The mixture A₃B₂C₂ in a one-dimensional trap, with contact forces

Three bosons A of mass 1, two bosons B of mass 2 and two bosons C of mass 4 move in ℝ, each with p²/2m + ½mx² (ħ = ω = 1). A pair at distance r has V = −0.5δ(r) for AA, V = −0.25δ(r) for AB, V = 0.5δ(r) for AC, V = −0.5δ(r) for BB, V = δ(r) for BC and V = 0.25δ(r) for CC. E is the ground-state energy.

Bounds, including those on the pairs' levels, are rounded outwards (lower ones down, upper ones up). The gap and percentages come from the printed numbers.

The total mass is 3 + 4 + 8 = 15. Post's identity makes H − 1/2 a sum of pair terms ½wp² + ½kr² + V, with k = mm′/15 and w = (m + m′)²/(15mm′). For gδ(r) the lowest level is η√(wk), where 2Γ(¾ − η/2)/Γ(¼ − η/2) = −γ and γ = g/(w³k)^¼.
pair | number | k | w | √(wk) | γ | η | level ≥
AA | 3 | 1/15 | 4/15 | 0.13333 | −2.65165 | −3.48116 | −0.4642
AB | 6 | 2/15 | 3/10 | 0.2000 | −1.02062 | −0.3669 | −0.0734
AC | 6 | 4/15 | 5/12 | 0.3333 | 1.3416 | 0.9727 | 0.3242
BB | 1 | 4/15 | 4/15 | 0.26667 | −1.875 | −1.69339 | −0.4516
BC | 4 | 8/15 | 3/10 | 0.4000 | 2.887 | 1.1795 | 0.4718
CC | 1 | 16/15 | 4/15 | 0.5333 | 0.6629 | 0.7921 | 0.4224
So E ≥ 0.5 − 3 × 0.4642 − 6 × 0.0734 + 6 × 0.3242 − 0.4516 + 4 × 0.4718 + 0.4224 = 2.4702.

The internal kinetic energy of A₃, B₂ and C₂ can be reshared, since any normalized mix of pᵢ − P/N, pⱼ − P′/N′ and two species' relative momentum is conjugate to r, with P and P′ their total momenta. A share s from N bosons of total mass M gives like pairs w = 4s/M, and n unlike pairs √w = Σ√(s(N − 1)²/Mn) + √((M + M′)²/15MM′n). A gives 0.53 (was 1/5) to AA, 0.31 (was 4/15) to AB and 0.16 (was 8/15) to AC; B gives 0.24 (was 1/5) to AB, 0.51 (was 4/15) to BB and 0.25 (was 8/15) to BC; C gives 0.22 (was 1/5) to AC, 0.46 (was 4/15) to BC and 0.32 (was 8/15) to CC (0.12 s to optimize).
pair | w, rounded down | √(wk) | γ | η | level ≥
AA | 0.53 × 4/3 ≥ 0.70666 | 0.21705 | −1.27669 | −0.69862 | −0.1517
AB | [√(0.31 × 2/9) + √(0.24 × 1/24) + √(49/1080)]² ≥ 0.33116 | 0.2101 | −0.9477 | −0.2819 | −0.0593
AC | [√(0.16 × 2/9) + √(0.22 × 1/48) + √(121/2160)]² ≥ 0.24299 | 0.25455 | 2.0104 | 1.08532 | 0.2762
BB | 0.51 × 1 ≥ 0.51000 | 0.3688 | −1.1529 | −0.5316 | −0.1961
BC | [√(0.25 × 1/16) + √(0.46 × 1/32) + √(3/40)]² ≥ 0.26910 | 0.3788 | 3.132 | 1.1991 | 0.4542
CC | 0.32 × 1/2 ≥ 0.16000 | 0.4131 | 0.9724 | 0.8854 | 0.3657
Now E ≥ 0.5 − 3 × 0.1517 − 6 × 0.0593 + 6 × 0.2762 − 0.1961 + 4 × 0.4542 + 0.3657 = 3.3327.

From above take exp(−½Σar²), with a = 0.23 for AA, 0.28 for AB, 0.086 for AC, 0.73 for BB, 0.1 for BC and 0.99 for CC. A pair has ⟨r²⟩ = (1/2)R and ⟨δ⟩ = 1/√(πR), where R is its resistance in a network of conductances a. Modes within A have stiffness 3 × 0.23 + 2 × 0.28 + 2 × 0.086 = 1.422, within B have stiffness 3 × 0.28 + 2 × 0.73 + 2 × 0.1 = 2.5 and within C have stiffness 3 × 0.086 + 2 × 0.1 + 2 × 0.99 = 2.438. Energies are rounded up.
pair | R | (1/4)a(1/m + 1/m′) | (1/4)kR | ⟨V⟩ | all such pairs
AA | 2/1.422 ≈ 1.4065 | 0.1150 | 0.0235 | −0.2378 | −0.2979
AB | (2/3)/1.422 + (1/2)/2.5 + 1/1.905 ≈ 1.194 | 0.1050 | 0.0398 | −0.1290 | 0.0948
AC | (2/3)/1.422 + (1/2)/2.438 + 1/0.8391 ≈ 1.866 | 0.0269 | 0.1244 | 0.2066 | 2.1474
BB | 2/2.5 ≈ 0.8000 | 0.1825 | 0.0534 | −0.3153 | −0.0794
BC | (1/2)/2.5 + (1/2)/2.438 + 1/0.7948 ≈ 1.6633 | 0.0188 | 0.2218 | 0.4375 | 2.7124
CC | 2/2.438 ≈ 0.8203 | 0.1238 | 0.2188 | 0.1558 | 0.4984
With the centre of mass, E ≤ 5.5757.

So 3.3327 ≤ E ≤ 5.5757. The gap 2.2430 is 45% of the trial state's Σ|⟨V⟩| = 4.95, and resharing closed 28% of Post's. Gaussians of the unrounded widths overshoot the reshared levels by totals of 0.1890 for AA, 0.2367 for AB, 0.5242 for AC, 0.0936 for BB, 0.9822 for BC and 0.0577 for CC, leaving 0.1596 for the trial state's extra kinetic energy and rounding. Whether E is above the free 3.5 stays open.

Changing only AB gives:
V for AB | A's share to AB | Post | reshared | upper
0.25δ(r) | 0.109 | 3.988 | 4.925 | 6.900
−0.125δ(r) | 0.19 | 3.087 | 3.961 | 5.945
−0.5δ(r) | 0.49 | 0.477 | 1.789 | 4.726